H₄³⁺ as a tall trigonal pyramid: a two-sided bound from Temple's inequality, with the next level bounded by Sturmians

An electron moves around these fixed nuclei, with positions (x, y, z) in bohr:
  1: charge 1 at (0, 0, 2.4)
  2: charge 1 at (1.48, 0, −0.8)
  3: charge 1 at (−0.74, 1.28, −0.8)
  4: charge 1 at (−0.74, −1.28, −0.8)
E is the ground-state energy. In atomic units, without the constant repulsion between the nuclei, H = −∇²/2 + V, where V is the sum over the nuclei of −(charge)/(distance from the nucleus). Write Δ for ∇².
A variational calculation with many Gaussians gives E ≈ −1.7793 (computed). It guides the search, but the proof does not rely on it. The task is to bound E from both sides, without a basis set. Proved bounds are rounded outwards at each step, and the window comes from the printed bounds.

Let E₁ be the next level among states that are even in y, as the lowest one is. On these states (H − E)(H − E₁) ≥ 0, as no level lies between. For a trial state with mean ⟨H⟩ < E₁ and variance σ² = ⟨H²⟩ − ⟨H⟩², that gives
  ⟨H⟩ − σ²/(E₁ − ⟨H⟩) ≤ E ≤ ⟨H⟩ (Temple's inequality).
E₁ may be replaced by a proved lower bound that is still above ⟨H⟩, but not by a variational estimate, which is too high. So first bound E₁ from below.

Let T = (k² − ∇²)/2. By the Birman–Schwinger principle, H has as many levels below −k²/2 as −kT⁻¹V has eigenvalues above k. For one nucleus of charge Z, that operator's eigenvalues are Z/n, and its eigenfunctions are the Sturmians of shell n, which are hydrogen-like orbitals that all have the exponent k. Keep the shells n ≤ N on each nucleus, and raise its other eigenvalues to Z/(N + 1). In the inner product ⟨f|T|g⟩, that gives
  −kT⁻¹V ≤ C + F,
where the number C is the sum of Z/(N + 1) over the nuclei, and F is the sum of Z(1/n − 1/(N + 1)) times the projection on each shell that is kept. F has finite rank, so its eigenvalues are those of a small matrix of the Sturmians' overlaps. These are polynomials times exponentials, such as (1 + kR) exp(−kR) for two 1s Sturmians a distance R apart. If C plus F's second largest eigenvalue on these states is at most k, then E₁ ≥ −k²/2. Each step tries one more shell on each group of nuclei, up to N = 3, and keeps the best if it gains enough. Here are the smallest such k, rounded up, as shells are added, where N is listed for the groups of nuclei {1} and {2, 3, 4}:
  N | size of the matrix | C | k | F's two largest eigenvalues | −k²/2, rounded down
  1, 1 | 3 | 2.000 | 2.5 | 0.512, 0.500 | −3.13
  2, 1 | 6 | 1.833 | 2.36 | 0.667, 0.517 | −2.79
  1, 2 | 10 | 1.500 | 2.16 | 0.715, 0.654 | −2.34 (kept)
  2, 2 | 13 | 1.333 | 2 | 0.741, 0.666 | −2.00 (kept)
  1, 3 | 25 | 1.250 | 2.01 | 0.890, 0.754 | −2.03
  3, 2 | 19 | 1.250 | 1.99 | 0.763, 0.737 | −1.99
  2, 3 | 28 | 1.083 | 1.85 | 0.951, 0.758 | −1.72 (kept)
  3, 3 | 34 | 1.000 | 1.77 | 1.009, 0.767 | −1.57 (kept)
At k = 1.77, the condition was verified in interval arithmetic, which proves E₁ ≥ −1.57.

Terms that are alike share a coefficient, and are written as sums:
  Σ is over all the nuclei
  Σ_A is over nucleus 1
  Σ_B is over nuclei 2, 3 and 4
  Σ_K is over the pairs (2, 3), (2, 4) and (3, 4), 2.6 apart
  Σ_L is over the pairs (1, 2), (1, 3) and (1, 4), 3.5 apart
  Σ_T is over the triple (2, 3, 4)
  Σ_U is over the triples (1, 2, 3), (1, 2, 4) and (1, 3, 4)
Inside a sum, a, b and d are the electron's distances from the first, second and third nucleus. So |∇a| = 1 and Δa = 2/a, and c = ∇a·∇b is the cosine of the angle between the directions to the two nuclei. Also r² = x² + y² + z².

Now take ψ = P, with P a combination of Slater-like functions, so that Hψ = VP − ΔP/2. The variance is the mean square of Hψ/ψ − ⟨H⟩, the deviation of the local energy. The tables of regions show where that is large, but do not steer the search. Each round scans a fixed list of functions, with exponents and constants sized from the variational calculation, skipping any that are nearly combinations of those in use. Of the candidates that do not raise ⟨H⟩ too far, it keeps the one that gives the least σ². The others shown are sampled afterwards, favouring a low σ² or ⟨H⟩ but leaving out near-ties with the one kept. These rounds are only computed, and the last state is then treated rigorously.

Using the computed E, draw an exponent at random near 0.9√(−2E), and round it. Start with equal orbitals on all the nuclei, P = Σ(exp(−1.7a)).
Then ⟨H⟩ ≈ −1.527 and σ² ≈ 1.2. As ⟨H⟩ is above −1.57, this gives no lower bound yet.

Round 1. The variance comes from these regions:
  region | probability | share of σ² | mean deviation there
  within 1 of nucleus 1 | 13% | 25% | 0.7
  within 1 of nucleus 2, 3 or 4 | 46% | 61% | 0.3
  in between | 38% | 13% | −0.6
  over 2 from every nucleus | 3% | 1% | −0.46
Some of the candidates have these Laplacians:
  f = Σ_L((a + b) exp(−0.85a − 0.85b)), Δf = Σ_L((2/a − 1.7(a + b)/a + 2/b − 1.7(a + b)/b − 3.4(1 + c) + 1.445(1 + c)(a + b)) exp(−0.85a − 0.85b)).
  f = Σ_K(ab exp(−3a − 3b)), Δf = Σ_K((2a/b + 2b/a − 6a(2 + c) − 6b(2 + c) + 2c + 18ab(1 + c)) exp(−3a − 3b)).
  f = Σ_K(exp(−0.85a − 0.85b)), Δf = Σ_K((−1.7/a − 1.7/b + 1.445(1 + c)) exp(−0.85a − 0.85b)).
  f = Σ_L(b exp(−1.7a)), Δf = Σ_L((2/b − 3.4b/a + 2.89b − 3.4c) exp(−1.7a)).
  f = Σ_K((a + b) exp(−0.85a − 0.85b)), Δf = Σ_K((2/a − 1.7(a + b)/a + 2/b − 1.7(a + b)/b − 3.4(1 + c) + 1.445(1 + c)(a + b)) exp(−0.85a − 0.85b)).
  f = Σ_L(exp(−1.7a)/(1 + b)), Δf = Σ_L((−3.4/(a(1 + b)) + 2.89/(1 + b) − 2/(b(1 + b)²) + 3.4c/(1 + b)² + 2/(1 + b)³) exp(−1.7a)).
With the coefficients that minimize σ² for each of the 89 candidates, the results include:
  function | its coefficient | ⟨H⟩ | σ²
  Σ_L((a + b) exp(−0.85a − 0.85b)) | 3.1 | −1.644 | 0.0566
  Σ_K(ab exp(−3a − 3b)) | 330 | −1.606 | 0.559
  Σ_K(exp(−0.85a − 0.85b)) | 13 | −1.759 | 0.0299
  Σ_L(b exp(−1.7a)) | −0.074 | −1.584 | 1.11
  Σ_K((a + b) exp(−0.85a − 0.85b)) | 1.9 | −1.761 | 0.0331
  Σ_L(exp(−1.7a)/(1 + b)) | −0.85 | −1.564 | 1.14
  Σ_T((a + b + d) exp(−0.57a − 0.57b − 0.57d)) | 3.9 | −1.765 | 0.0309
Keep Σ_K(exp(−0.85a − 0.85b)). Rounded, P = Σ(exp(−1.7a)) + 13 Σ_K(exp(−0.85a − 0.85b)).
Then ⟨H⟩ ≈ −1.759 and σ² ≈ 0.030. Temple's correction is about 0.030/0.19 ≈ 0.16.

Round 2. The variance comes from these regions:
  region | probability | share of σ² | mean deviation there
  within 1 of nucleus 1 | 1% | 16% | 0.2
  within 1 of nucleus 2, 3 or 4 | 40% | 34% | 0.02
  in between | 56% | 48% | −0.01
  over 2 from every nucleus | 3% | 2% | −0.10
Some of the candidates have these Laplacians:
  f = Σ_L((a − b)² exp(−0.85a − 0.85b)), Δf = Σ_L((4(a − b)/a − 1.7(a − b)²/a − 4(a − b)/b − 1.7(a − b)²/b + 4(1 − c) + 1.445(1 + c)(a − b)²) exp(−0.85a − 0.85b)).
  f = Σ_L((b² − a²) exp(−3b)), Δf = Σ_L((6a²/b − 18b − 9a² + 12ac + 9b²) exp(−3b)).
  f = Σ_L(exp(−0.85a − 0.85b)), Δf = Σ_L((−1.7/a − 1.7/b + 1.445(1 + c)) exp(−0.85a − 0.85b)).
  f = Σ_L(ab exp(−1.5a − 1.5b)), Δf = Σ_L((2a/b + 2b/a − 6a − 6b + 2c + 4.5ab − 3ac − 3bc + 4.5abc) exp(−1.5a − 1.5b)).
With the coefficients that minimize σ² for each of the 88 candidates, the results include:
  function | its coefficient | ⟨H⟩ | σ²
  Σ_L((a − b)² exp(−0.85a − 0.85b)) | −0.44 | −1.7591 | 0.0249
  Σ_L((b² − a²) exp(−3b)) | no gain (meaning under about 1%)
  Σ_L(exp(−0.85a − 0.85b)) | 8.0 | −1.7706 | 0.0121
  Σ_L(ab exp(−1.5a − 1.5b)) | 14 | −1.7738 | 0.00995
  Σ_U((a + b + d) exp(−0.57a − 0.57b − 0.57d)) | 1.3 | −1.7737 | 0.00804
Keep Σ_U((a + b + d) exp(−0.57a − 0.57b − 0.57d)). Rounded, P = Σ(exp(−1.7a)) + 6 Σ_K(exp(−0.85a − 0.85b)) + 1.3 Σ_U((a + b + d) exp(−0.57a − 0.57b − 0.57d)).
Then ⟨H⟩ ≈ −1.774 and σ² ≈ 0.0081. Temple's correction is about 0.0081/0.20 ≈ 0.041.

Round 3. The variance comes from these regions:
  region | probability | share of σ² | mean deviation there
  within 1 of nucleus 1 | 2% | 30% | 0.14
  within 1 of nucleus 2, 3 or 4 | 34% | 44% | −0.06
  in between | 58% | 18% | 0.02
  over 2 from every nucleus | 6% | 8% | 0.09
Some of the candidates have these Laplacians:
  f = z exp(−3√(5 + r²)), Δf = (9r²z/(5 + r²) + 3r²z/((5 + r²)√(5 + r²)) − 15z/√(5 + r²)) exp(−3√(5 + r²)).
  f = Σ_K(b² exp(−1.7a) + a² exp(−1.7b)), Δf = Σ_K((6 − 3.4b²/a + 2.89b² − 6.8bc) exp(−1.7a) + (6 − 3.4a²/b + 2.89a² − 6.8ac) exp(−1.7b)).
  f = Σ_K(b exp(−1.7a) + a exp(−1.7b)), Δf = Σ_K((2/b − 3.4b/a + 2.89b − 3.4c) exp(−1.7a) + (2/a − 3.4a/b + 2.89a − 3.4c) exp(−1.7b)).
  f = z exp(−3√(2 + r²)), Δf = (9r²z/(2 + r²) + 3r²z/((2 + r²)√(2 + r²)) − 15z/√(2 + r²)) exp(−3√(2 + r²)).
  f = Σ_K(exp(−1.7a − 0.85b) + exp(−0.85a − 1.7b)), Δf = Σ_K((−3.4/a − 1.7/b + 0.7225(5 + 4c)) exp(−1.7a − 0.85b) + (−1.7/a − 3.4/b + 0.7225(5 + 4c)) exp(−0.85a − 1.7b)).
With the coefficients that minimize σ² for each of the 87 candidates, the results include:
  function | its coefficient | ⟨H⟩ | σ²
  z exp(−3√(5 + r²)) | 140 | −1.7746 | 0.00751
  Σ_K(b² exp(−1.7a) + a² exp(−1.7b)) | 0.069 | −1.7776 | 0.00379
  Σ_K(b exp(−1.7a) + a exp(−1.7b)) | 0.29 | −1.7780 | 0.00312
  z exp(−3√(2 + r²)) | 8.0 | −1.7743 | 0.00775
  Σ_K(exp(−1.7a − 0.85b) + exp(−0.85a − 1.7b)) | no gain
Keep Σ_K(b exp(−1.7a) + a exp(−1.7b)). Rounded, P = Σ(exp(−1.7a)) + 14 Σ_K(exp(−0.85a − 0.85b)) + 2.4 Σ_U((a + b + d) exp(−0.57a − 0.57b − 0.57d)) + 0.3 Σ_K(b exp(−1.7a) + a exp(−1.7b)).
Then ⟨H⟩ ≈ −1.778 and σ² ≈ 0.0031. Temple's correction is about 0.0031/0.21 ≈ 0.015.

Round 4. The variance comes from these regions:
  region | probability | share of σ² | mean deviation there
  within 1 of nucleus 1 | 1% | 3% | −0.06
  within 1 of nucleus 2, 3 or 4 | 36% | 51% | −0.03
  in between | 57% | 29% | 0.012
  over 2 from every nucleus | 6% | 17% | 0.08
Some of the candidates have these Laplacians:
  f = Σ_L((a − b) exp(−1.7a)), Δf = Σ_L((2/a − 3.4(a − b)/a − 2/b + 3.4(c − 1) + 2.89(a − b)) exp(−1.7a)).
  f = Σ_L(ab exp(−0.85a − 0.85b)), Δf = Σ_L((2a/b + 2b/a − 1.7a(2 + c) − 1.7b(2 + c) + 2c + 1.445ab(1 + c)) exp(−0.85a − 0.85b)).
  f = Σ_B(exp(−1.7a)/(1 + a)), Δf = Σ_B((−3.4/(a(1 + a)) + 2.89/(1 + a) − 2/(a(1 + a)²) + 3.4/(1 + a)² + 2/(1 + a)³) exp(−1.7a)).
With the coefficients that minimize σ² for each of the 86 candidates, the results include:
  function | its coefficient | ⟨H⟩ | σ²
  Σ_L((a − b) exp(−1.7a)) | −0.035 | −1.77802 | 0.00307
  Σ_L(ab exp(−0.85a − 0.85b)) | −2.2 | −1.77859 | 0.00201
  Σ_L((b² − a²) exp(−3b)) | 0.033 | −1.77831 | 0.00169
  Σ_T((a + b + d) exp(−0.57a − 0.57b − 0.57d)) | 0.82 | −1.77798 | 0.00302
  Σ_B(exp(−1.7a)/(1 + a)) | −0.50 | −1.77825 | 0.00190
Keep Σ_L((b² − a²) exp(−3b)). Rounded, P = Σ(exp(−1.7a)) + 13 Σ_K(exp(−0.85a − 0.85b)) + 2 Σ_U((a + b + d) exp(−0.57a − 0.57b − 0.57d)) + 0.39 Σ_K(b exp(−1.7a) + a exp(−1.7b)) + 0.033 Σ_L((b² − a²) exp(−3b)).
Then ⟨H⟩ ≈ −1.7783 and σ² ≈ 0.0017. Temple's correction is about 0.0017/0.21 ≈ 0.0081.

Round 5. The variance comes from these regions:
  region | probability | share of σ² | mean deviation there
  within 1 of nucleus 1 | 1% | 6% | −0.05
  within 1 of nucleus 2, 3 or 4 | 37% | 22% | −0.011
  in between | 57% | 48% | 0.001
  over 2 from every nucleus | 5% | 24% | 0.07
Some of the candidates have these Laplacians:
  f = r² exp(−1.7√(5 + r²)), Δf = (6 + 2.89r⁴/(5 + r²) + 1.7r⁴/((5 + r²)√(5 + r²)) − 11.9r²/√(5 + r²)) exp(−1.7√(5 + r²)).
  f = Σ_B(a exp(−3a)), Δf = Σ_B((2/a − 12 + 9a) exp(−3a)).
  f = z² exp(−1.7√(5 + r²))/(5 + r²), Δf = (2/(5 + r²) − 11.9z²/((5 + r²)√(5 + r²)) − 14z²/(5 + r²)² + 2.89r²z²/(5 + r²)² + 8.5r²z²/((5 + r²)²√(5 + r²)) + 8r²z²/(5 + r²)³) exp(−1.7√(5 + r²)).
With the coefficients that minimize σ² for each of the 85 candidates, the results include:
  function | its coefficient | ⟨H⟩ | σ²
  r² exp(−1.7√(5 + r²)) | −4.3 | −1.77903 | 8.32×10⁻⁴
  Σ_B(a exp(−3a)) | 0.29 | −1.77837 | 0.00162
  z² exp(−1.7√(5 + r²))/(5 + r²) | −19 | −1.77834 | 0.00160
Keep r² exp(−1.7√(5 + r²)). Rounded, P = Σ(exp(−1.7a)) + 13 Σ_K(exp(−0.85a − 0.85b)) + 2.5 Σ_U((a + b + d) exp(−0.57a − 0.57b − 0.57d)) + 0.44 Σ_K(b exp(−1.7a) + a exp(−1.7b)) + 0.04 Σ_L((b² − a²) exp(−3b)) − 4.3r² exp(−1.7√(5 + r²)).
Then ⟨H⟩ ≈ −1.7790 and σ² ≈ 8.6×10⁻⁴. Temple's correction is about 8.6×10⁻⁴/0.21 ≈ 0.0041.

Round 6. The variance comes from these regions:
  region | probability | share of σ² | mean deviation there
  within 1 of nucleus 1 | 1% | 8% | −0.04
  within 1 of nucleus 2, 3 or 4 | 37% | 44% | −0.006
  in between | 57% | 41% | 0.004
  over 2 from every nucleus | 5% | 7% | 0.009
Some of the candidates have these Laplacians:
  f = Σ_L(exp(−1.7a − 0.85b)), Δf = Σ_L((−3.4/a − 1.7/b + 0.7225(5 + 4c)) exp(−1.7a − 0.85b)).
  f = Σ_B(a³ exp(−1.7a)), Δf = Σ_B((12a − 13.6a² + 2.89a³) exp(−1.7a)).
  f = Σ_K((a − b)² exp(−0.85a − 0.85b)), Δf = Σ_K((4(a − b)/a − 1.7(a − b)²/a − 4(a − b)/b − 1.7(a − b)²/b + 4(1 − c) + 1.445(1 + c)(a − b)²) exp(−0.85a − 0.85b)).
With the coefficients that minimize σ² for each of the 84 candidates, the results include:
  function | its coefficient | ⟨H⟩ | σ²
  Σ_K(ab exp(−3a − 3b)) | −110 | −1.77910 | 6.46×10⁻⁴
  Σ_L(exp(−1.7a − 0.85b)) | no gain
  Σ_B(a³ exp(−1.7a)) | no gain
  Σ_K((a − b)² exp(−0.85a − 0.85b)) | 0.26 | −1.77900 | 6.70×10⁻⁴
Keep Σ_K(ab exp(−3a − 3b)). Rounded, P = Σ(exp(−1.7a)) + 14.5 Σ_K(exp(−0.85a − 0.85b)) + 2.4 Σ_U((a + b + d) exp(−0.57a − 0.57b − 0.57d)) + 0.45 Σ_K(b exp(−1.7a) + a exp(−1.7b)) + 0.05 Σ_L((b² − a²) exp(−3b)) − 4.5r² exp(−1.7√(5 + r²)) − 110 Σ_K(ab exp(−3a − 3b)).
Then ⟨H⟩ ≈ −1.7791 and σ² ≈ 6.6×10⁻⁴. Temple's correction is about 6.6×10⁻⁴/0.21 ≈ 0.0031.

Round 7. The variance comes from these regions:
  region | probability | share of σ² | mean deviation there
  within 1 of nucleus 1 | 1% | 14% | −0.05
  within 1 of nucleus 2, 3 or 4 | 37% | 45% | −0.009
  in between | 57% | 36% | 0.007
  over 2 from every nucleus | 5% | 5% | −0.002
Some of the candidates have these Laplacians:
  f = Σ_K(exp(−0.34a − 1.36b) + exp(−1.36a − 0.34b)), Δf = Σ_K((−0.68/a − 2.72/b + 0.1156(17 + 8c)) exp(−0.34a − 1.36b) + (−2.72/a − 0.68/b + 0.1156(17 + 8c)) exp(−1.36a − 0.34b)).
  f = Σ_A(exp(−3a)), Δf = Σ_A((9 − 6/a) exp(−3a)).
  f = Σ_B(exp(−6a)), Δf = Σ_B((36 − 12/a) exp(−6a)).
With the coefficients that minimize σ² for each of the 83 candidates, the results include:
  function | its coefficient | ⟨H⟩ | σ²
  Σ_K(exp(−0.34a − 1.36b) + exp(−1.36a − 0.34b)) | 1.1 | −1.77912 | 5.02×10⁻⁴
  Σ_A(exp(−3a)) | −0.15 | −1.77910 | 5.47×10⁻⁴
  Σ_T(exp(−0.57a − 0.57b − 0.57d)) | −3.3 | −1.77909 | 6.24×10⁻⁴
  Σ_B(exp(−6a)) | −0.068 | −1.77911 | 5.98×10⁻⁴
  Σ_L(ab exp(−1.5a − 1.5b)) | 4.5 | −1.77915 | 5.36×10⁻⁴
  Σ_K((a − b)² exp(−0.85a − 0.85b)) | 0.28 | −1.77912 | 4.79×10⁻⁴
Keep Σ_K((a − b)² exp(−0.85a − 0.85b)). Rounded, P = Σ(exp(−1.7a)) + 15 Σ_K(exp(−0.85a − 0.85b)) + 2.6 Σ_U((a + b + d) exp(−0.57a − 0.57b − 0.57d)) + 0.4 Σ_K(b exp(−1.7a) + a exp(−1.7b)) + 0.05 Σ_L((b² − a²) exp(−3b)) − 4.6r² exp(−1.7√(5 + r²)) − 100 Σ_K(ab exp(−3a − 3b)) + 0.3 Σ_K((a − b)² exp(−0.85a − 0.85b)).
Then ⟨H⟩ ≈ −1.7791 and σ² ≈ 4.9×10⁻⁴. Temple's correction is about 4.9×10⁻⁴/0.21 ≈ 0.0023.
One more round still finds a gain, but only seven rounds were planned, so stop here.

For the last state kept, integration with interval arithmetic on boxes, with separate bounds at the nuclei and far away, gives −1.77931 ≤ ⟨H⟩ ≤ −1.77892 and σ² ≤ 5.00×10⁻⁴. Temple's correction is at most 5.00×10⁻⁴/0.208 ≤ 0.00241, which proves −1.78172 ≤ E ≤ −1.77892, a window of 0.0028.